Stark shift of diiodoalumane at 40 kV/cm

Treat diiodoalumane (SMILES [I][AlH][I]) as a rigid rotor with principal axes a, b and c, ignoring nuclear spin. Its calculated dipole (B3LYP/def2-TZVPPD) is 0.59 D along the b axis. With no angular momentum about the field, a state is a function of the field's direction n = (x, y, z) in the frame (a, b, c). In GHz, with its rounded rotational constants, a coupling of 0.5034 per D·kV/cm and L = −i n×∇ on the unit sphere,

H = 11.3 L_x² + 0.4336 L_y² + 0.4175 L_z² − 11.9y.

Bound its lowest eigenvalue E, and how well 40 kV/cm orients the dipole. All claims are about this model, not about experiment.

Bounds, including derived ones and any figure marked "at least", are rounded outwards (lower ones down, upper ones up). Gaps and percentages come from the printed bounds.

The field term alone gives E ≥ −11.9. To use the kinetic energy, take Barta's bound E ≥ min Hψ/ψ with ψ = exp(k·n). The linear part of this local energy is (11.7175k_y − 11.9)y, when k_x = k_z = 0, and the rest is −11.3(n×k)_x² − 0.4336(n×k)_y² − 0.4175(n×k)_z². Cancelling the linear part, with k ≈ (0, 1.02, 0), proves E ≥ −11.66. The better choice k = (0, 0.6, 0) has

Hψ/ψ ≈ −4.87y − 0.15x² − 4.068z².

Add 4.07(x² + y² + z² − 1), which is zero, and complete the squares:

3.92x² + 4.07(y − 0.5982)² + 0.002z² − 5.527.

Done in exact fractions, this gives E ≥ −5.53.

From above, k = (0, 0.8, 0) has |⟨n⟩| = coth 2|k| − 1/(2|k|) = 0.45999, with |k| = 0.80000, and energy (0.45999/0.80000)(5.85875·0.8² − 11.9·0.8). Hence E ≤ −3.31.

For a convergent ladder, keep the spherical harmonics up to J, and within the rest replace the field term by its minimum, −11.9. That lowers H and leaves only shell J + 1 coupled; higher shells lie above 0.4175(J + 2)(J + 3) − 11.9. At J = 0 the coupled levels solve E = −11.9²/[3(−0.18 − E)], the rest of shell 1 lies at −11.05 and −0.17, and the bound is the least of all these.

J | lower | Ritz (upper) | gap/|E| | time
0 | −12 | 0 | 326% | 4 ms
1 | −10.0 | −3.1 | 188% | 5 ms
2 | −7.6 | −3.5 | 111% | 4 ms
3 | −4.33 | −3.66 | 18% | 6 ms
4 | −3.6789 | −3.6776 | 0.035% | 7 ms
5 | −3.678348 | −3.678297 | 0.0014% | 8 ms
6 | −3.6783225 | −3.6783214 | 3.0×10⁻⁵% | 10 ms
7 | −3.6783222 | −3.6783221 | 2.7×10⁻⁶% | 20 ms

So the exponentials miss E by 50% from below and 10% from above, and the ladder passes them at J = 3 and J = 2. Second-order perturbation theory, −(11.9²/11.7175)/3 = −4.028, is too low by at least 0.34. Harmonic libration about the field, with quanta 3.152 and 16.40, gives half their sum less 11.9, or −2.124, too high by at least 1.5.

E is concave in the field, and its slope against the relative field is −11.9⟨cos⟩, for the angle between dipole and field. At 39.6 and 40.4 kV/cm it is at least −3.61357 and −3.74343, against at most −3.67832 midway. So (−3.61357 + 3.67832)/0.01 ≤ 11.9⟨cos⟩ ≤ (−3.67832 + 3.74343)/0.01, and for diiodoalumane ⟨cos⟩ lies in [0.5441, 0.5472]. The next eigenvalue of this H, 0.8511 above E without a field, lies in [−1.475556, −1.475554] by the last row's matrices, which is 2.20276 to 2.20277 above it.

Gaps and ratios use the printed bounds unless stated. Intermediate decimals and uncertified values are each rounded from full precision. The comparisons with E use the table's best bounds, which are tighter than the worked exponentials'.